Six spin-polarized electrons on Haldane's sphere at 2l = 11 with softened Coulomb repulsion

N = 6 spin-polarized electrons share the 12 orbitals of one Landau level on a sphere, a finite shell with l = 11/2. That is the value 2l = (5/2) N − 4 of Jain's ν = 2/5 state. With n_m the number of pairs of angular momentum 2l − m (m odd), and Haldane's pseudopotentials V_m as coefficients,
H = 0.4214 n₁ + 0.3039 n₃ + 0.2571 n₅ + 0.2337 n₇ + 0.2217 n₉ + 0.2171 n₁₁.
These are the rounded values for 1/√(r² + 1) (in units of e²/εℓ) in the n = 0 Landau level, with r the chord in magnetic lengths ℓ and radius √(11/2). There is no neutralizing background. Bound the ground-state energy E.

Bounds are rounded outwards (lower ones down, upper ones up), and the certificate's constant down. Gaps come from the printed numbers, and the shares of the excess are rounded to sum to 100%.

The 6 numbers n_m ≥ 0 sum to 15. Spread evenly over the pair states they give 4.72430, the mean energy of all 924 states. The occupations 011100001110 of the L_z orbitals give E ≤ 4.51371. An unrestricted determinant (80 ms) gives E ≤ 4.48759. The best vector in 58 occupation states (20 ms) gives E ≤ 4.37754. Gaps to the best upper bound are given as shares of the 0.34676 gained below that mean.

Minimizing ⟨H⟩ over mean n_m, under conditions that every state obeys, bounds E from below. The rank-k density multipole has the square G_k = 6 + 2 Σ R_k(m) n_m ≥ 0, where the 6j symbol in R_k(m) = 12(−1)^m{11/2 11/2 11−m; 11/2 11/2 k} makes it a polynomial in x = (11 − m)(12 − m)/71.5 − 1: R₁ = x, R₂ = (429 x² + 6 x − 143)/280.
With G₁ alone, the minimum 4.21218 has n₃ = 7.6 and n₅ = 7.4, where R₁ ≈ 0.007, −0.413 and G₁ = 0. Dually, with rounded multipliers, every V_m ≥ 0.3031 + 0.1115 R₁, and Σ R_k n_m ≥ −3, so E ≥ 15·0.3031 − 3·0.1115 ≥ 4.21200.
With G₁ and G₂ alone, the minimum 4.29086 has n₃ = 143/12 and n₁₁ = 37/12, where R₂ ≈ −0.510, 1.000 and G₁ = G₂ = 0. Dually, again with rounded multipliers, every V_m ≥ 0.3173 + 0.1284 R₁ + 0.0282 R₂, so E ≥ 15·0.3173 − 3·0.1566 ≥ 4.28970.
With G₁, …, G₃ alone, the minimum 4.29996 has n₁ ≈ 0.207, n₃ ≈ 11.42, n₉ = 2.1875 and n₁₁ = 1.1875, where R₃ ≈ −0.429, −0.049, −0.532, −1.000 and G₁ = G₂ = G₃ = 0.
With G₁, …, G₈ alone, the minimum 4.32451 has n₁ ≈ 0.887, n₃ ≈ 9.04, n₅ ≈ 2.34, n₉ ≈ 1.92 and n₁₁ ≈ 0.817, where R₈ ≈ −0.016, −0.241, −0.275, −0.510, 1.000 and G₁ = G₂ = G₇ = G₈ = 0.
Each row gives the bound, and the multipole that its minimum violates most, both from unrounded n_m.
conditions | E ≥ | gap | worst multipole | time
G_k, k ≤ 1 | 4.21218 | 48% | G₂ = −5.6 | <1 ms
G_k, k ≤ 2 | 4.29086 | 25% | G₇ = −9.6 | <1 ms
G_k, k ≤ 3 | 4.29996 | 22% | G₇ = −3.5 | <1 ms
G_k, k ≤ 4 | 4.29996 | 22% | G₇ = −3.5 | <1 ms
G_k, k ≤ 5 | 4.29996 | 22% | G₇ = −3.5 | <1 ms
G_k, k ≤ 6 | 4.29996 | 22% | G₇ = −3.5 | <1 ms
G_k, k ≤ 8 | 4.32451 | 15% | all ≥ 0 | <1 ms
Onsager's choice, subtracting the potential's own multipole expansion, gives 4.18172 (gap 56%).

A rounded certificate for the full linear program subtracts
0.0821 G₁ + 0.0234 G₂ + 0.0084 G₇ + 0.0073 G₈
from H, leaving the constant −0.7272000 and pair energies ≥ 0.3367000. So E ≥ 15·0.3367000 − 0.7272000 ≥ 4.32330. The best trial state's excess of 0.05424 over that sits, by unrounded values, in G₂ (63%), G₈ (18%), G₇ (14%) and n₇ (3%), with the other 2% in smaller terms. The unrounded certificate, which isn't printed, proves the stronger 4.32451.

For cubic O, O†O + OO† has no three-body part, so it constrains the n_m too. Its positivity for O = a†a†a† (T1: 12 blocks up to 2×2, 30 ms) gives 4.37575 (gap 0.52%). Adding O = a†a†a (T2: 16 blocks up to 6×6, 30 ms) gives 4.37739 (gap 0.043%). In all, 4.37739 ≤ E ≤ 4.37754, with the lower bound from the run with T2, whose own certificate isn't printed.

The mean n_m at each optimum, and the structure factor from all the unrounded n_m (uncertified):
m | x | spread evenly | linear program | + T1, T2 | best trial
1 | 0.54 | 4.77 | 0.89 | 1.74 | 1.74
3 | 0.01 | 3.86 | 9.04 | 7.43 | 7.42
5 | −0.41 | 2.95 | 2.34 | 2.38 | 2.37
7 | −0.72 | 2.05 | 0 | 1.07 | 1.10
9 | −0.92 | 1.14 | 1.92 | 1.78 | 1.78
11 | −1.00 | 0.23 | 0.82 | 0.61 | 0.59
G_k/6 for k = 1, …, 11, linear program: 0, 0, 0.47, 2.43, 0.87, 0.42, 0, 0, 0.43, 1.06, 0.32.
+ T1, T2: 0.00, 0.24, 0.53, 1.84, 0.90, 0.44, 0.15, 0.21, 0.50, 0.83, 0.35.
Best trial: 0.00, 0.24, 0.54, 1.83, 0.90, 0.43, 0.15, 0.22, 0.51, 0.82, 0.35.

Adding ⟨H⟩ ≤ 4.37757 (just above the upper bound) and extremizing each quantity proves that every ground state has 1.73 ≤ ⟨n₁⟩ ≤ 1.75, 7.41 ≤ ⟨n₃⟩ ≤ 7.44, 10.90 ≤ ⟨G₄⟩ ≤ 11.16 and G₁ ≤ 0.0058. As L(L + 1) = 35.75 G₁, its angular momentum is L = 0, out of a possible 18.